Ground-state bootstrap of two planar rotors with dipole-like coupling

The angles φⱼ have period 2π, and nⱼ = −i ∂/∂φⱼ has no cut-off. H = n₁² + n₂² + V, with
  V = −6 cos(φ₁ + φ₂) − 2 cos(φ₁ − φ₂) − 2 cos 3φ₁ − 6 cos 3φ₂.
Bound the ground energy E₀ on both sides.

Bounds are rounded outwards (lower ones down, upper ones up). Gaps and growth factors come from the printed numbers.

The ground state is invariant under (φ₁, φ₂) → (−φ₁, −φ₂). For an angle θ, write i[H, θ] = 2κm with [θ, m] = i, and V′ = i[m, V]. The stationarity of m sin tθ is the recursion 2κt⟨m cos tθ m⟩ = ⟨V′ sin tθ⟩ − ½κt³⟨cos tθ⟩. For instance, at t = 1:
  θ = 3φ₁: κ = 9, m = (1/3)n₁, V′ = (6 sin(φ₁ + φ₂) + 2 sin(φ₁ − φ₂) + 6 sin 3φ₁)/3
    ⟨m cos θ m⟩ = (6 − 27⟨cos 3φ₁⟩ + 2⟨cos(2φ₁ + φ₂)⟩ + 6⟨cos(2φ₁ − φ₂)⟩ − 6⟨cos(4φ₁ + φ₂)⟩ − 2⟨cos(4φ₁ − φ₂)⟩ − 6⟨cos 6φ₁⟩)/108
  θ = φ₁ + φ₂: κ = 2, m = 0.5n₁ + 0.5n₂, V′ = 6 sin(φ₁ + φ₂) + 3 sin 3φ₁ + 9 sin 3φ₂
    ⟨m cos θ m⟩ = 0.75 − 0.25⟨cos(φ₁ + φ₂)⟩ + 0.375⟨cos(2φ₁ − φ₂)⟩ + 1.125⟨cos(φ₁ − 2φ₂)⟩ − 0.75⟨cos(2φ₁ + 2φ₂)⟩ − 0.375⟨cos(4φ₁ + φ₂)⟩ − 1.125⟨cos(φ₁ + 4φ₂)⟩
  θ = φ₁ − φ₂: κ = 2, m = 0.5n₁ − 0.5n₂, V′ = 2 sin(φ₁ − φ₂) + 3 sin 3φ₁ − 9 sin 3φ₂
    ⟨m cos θ m⟩ = 0.25 − 0.25⟨cos(φ₁ − φ₂)⟩ + 0.375⟨cos(2φ₁ + φ₂)⟩ + 1.125⟨cos(φ₁ + 2φ₂)⟩ − 0.25⟨cos(2φ₁ − 2φ₂)⟩ − 0.375⟨cos(4φ₁ − φ₂)⟩ − 1.125⟨cos(φ₁ − 4φ₂)⟩

For a real periodic F, H is the local energy ε = (H exp F)/exp F plus a positive form in the operators ∂ⱼ − ∂ⱼF. Take
  F = 0.88 cos(φ₁ + φ₂) + 0.61 cos(φ₁ − φ₂) + 0.15 cos 3φ₁ + 0.36 cos 3φ₂
  ∂₁F = −0.88 sin(φ₁ + φ₂) − 0.61 sin(φ₁ − φ₂) − 0.45 sin 3φ₁
  ∂₂F = −0.88 sin(φ₁ + φ₂) + 0.61 sin(φ₁ − φ₂) − 1.08 sin 3φ₂
  ε = −1.83095 − 4.24 cos(φ₁ + φ₂) − 0.78 cos(φ₁ − φ₂) − 0.65 cos 3φ₁ − 0.2745 cos(2φ₁ + φ₂) − 0.396 cos(2φ₁ − φ₂) − 0.6588 cos(φ₁ + 2φ₂) − 0.9504 cos(φ₁ − 2φ₂) − 2.76 cos 3φ₂ + 0.7744 cos(2φ₁ + 2φ₂) + 0.3721 cos(2φ₁ − 2φ₂) + 0.396 cos(4φ₁ + φ₂) + 0.2745 cos(4φ₁ − φ₂) + 0.9504 cos(φ₁ + 4φ₂) + 0.6588 cos(φ₁ − 4φ₂) + 0.10125 cos 6φ₁ + 0.5832 cos 6φ₂
A sum of squares proves ε ≥ −9, so E₀ ≥ −9. With more harmonics,
  F = 1.51 cos(φ₁ + φ₂) + 0.61 cos(φ₁ − φ₂) + 0.07 cos 3φ₁ + 0.2 cos(φ₁ − 2φ₂) + 0.29 cos 3φ₂ − 0.04 cos(φ₁ + 4φ₂)
  ε = −3.1663 − 0.366 cos φ₂ − 3.1888 cos(φ₁ + φ₂) − 0.78 cos(φ₁ − φ₂) − 1.37 cos 3φ₁ − 0.1281 cos(2φ₁ + φ₂) − 0.6191 cos(2φ₁ − φ₂) − 0.5307 cos(φ₁ + 2φ₂) − 0.3137 cos(φ₁ − 2φ₂) − 2.786 cos 3φ₂ + 2.2941 cos(2φ₁ + 2φ₂) + 0.3721 cos(2φ₁ − 2φ₂) + 0.3171 cos(4φ₁ + φ₂) + 0.1281 cos(4φ₁ − φ₂) + 0.0732 cos(2φ₁ + 3φ₂) + 0.366 cos(2φ₁ − 3φ₂) + 0.6337 cos(φ₁ + 4φ₂) + 0.5307 cos(φ₁ − 4φ₂) − 0.0732 cos 5φ₂ + 0.02205 cos 6φ₁ + 0.042 cos(4φ₁ − 2φ₂) + 0.1084 cos(2φ₁ − 4φ₂) + 0.348 cos(φ₁ − 5φ₂) + 0.32245 cos 6φ₂ − 0.302 cos(2φ₁ + 5φ₂) − 0.0084 cos(4φ₁ + 4φ₂) − 0.1392 cos(φ₁ + 7φ₂) + 0.0136 cos(2φ₁ + 8φ₂)
Now ε ≥ −8.59, so E₀ ≥ −8.59.

At level L, an operator O combines products of up to L of V's exponentials, and of up to L − 1 with one nⱼ. Every state has ⟨O†O⟩ ≥ 0, and the ground state is stationary and has ⟨O†[H, O]⟩ ≥ 0 too. The least and greatest ⟨H⟩ that they allow bound E₀, by exactly checked semidefinite duals. The gap is from the lower bound to the best trial energy, relative to the energy gained from V, −E₀ ≈ 7.87.

L | operators | lower, from ⟨O†O⟩ alone | lower | upper | gap | seconds
1 | 11 | −9.16 | −8.79 | none | 0.12 | 0.08
2 | 59 | −7.8740 | −7.8724 | −3.16 | 1.5×10⁻⁴ | 4

Trial states give E₀ ≤ −7.851 (a product state) and E₀ ≤ −7.8712 (all |nⱼ| ≤ 15). With constraints left out at level 2:

restriction | lower | distance from the best trial energy grows by
no exponential multiplies an nⱼ | −7.900 | ×24
only multiples of one term's angle | −7.903 | ×27
no new operator uses 3φ₁ | −7.8776 | ×5.3
no new operator uses φ₁ + φ₂ | −7.919 | ×40
no new operator uses φ₁ − φ₂ | −7.908 | ×31

The constraints bound other means too. The last two columns are uncertified.

mean of | certified at level 2, with ⟨H⟩ ≤ the trial energy | an optimum of ⟨O†O⟩ ≥ 0 at level 1 | product state
cos(φ₁ − φ₂) | [0.8432, 0.8467] | 0.82 | 0.86
cos(φ₁ + φ₂) | [0.8649, 0.8662] | 0.85 | 0.86
cos 3φ₁ | [0.4382, 0.4400] | 0.55 | 0.44
cos 3φ₂ | [0.5975, 0.5993] | 0.63 | 0.60
n₁² | [1.3171, 1.3252] | 0.98 | 1.33
n₁n₂ | [0.1247, 0.1302] | 0.13 | 0 within 10⁻⁴
n₂² | [2.153, 2.169] | 1.51 | 2.17

Second-order perturbation theory gives −12.22, which is provably too low. The harmonic approximation min V + ½Σω, with min V ≈ −16 and ω ≈ 7.15, 11.17, gives −6.84, which is provably too high.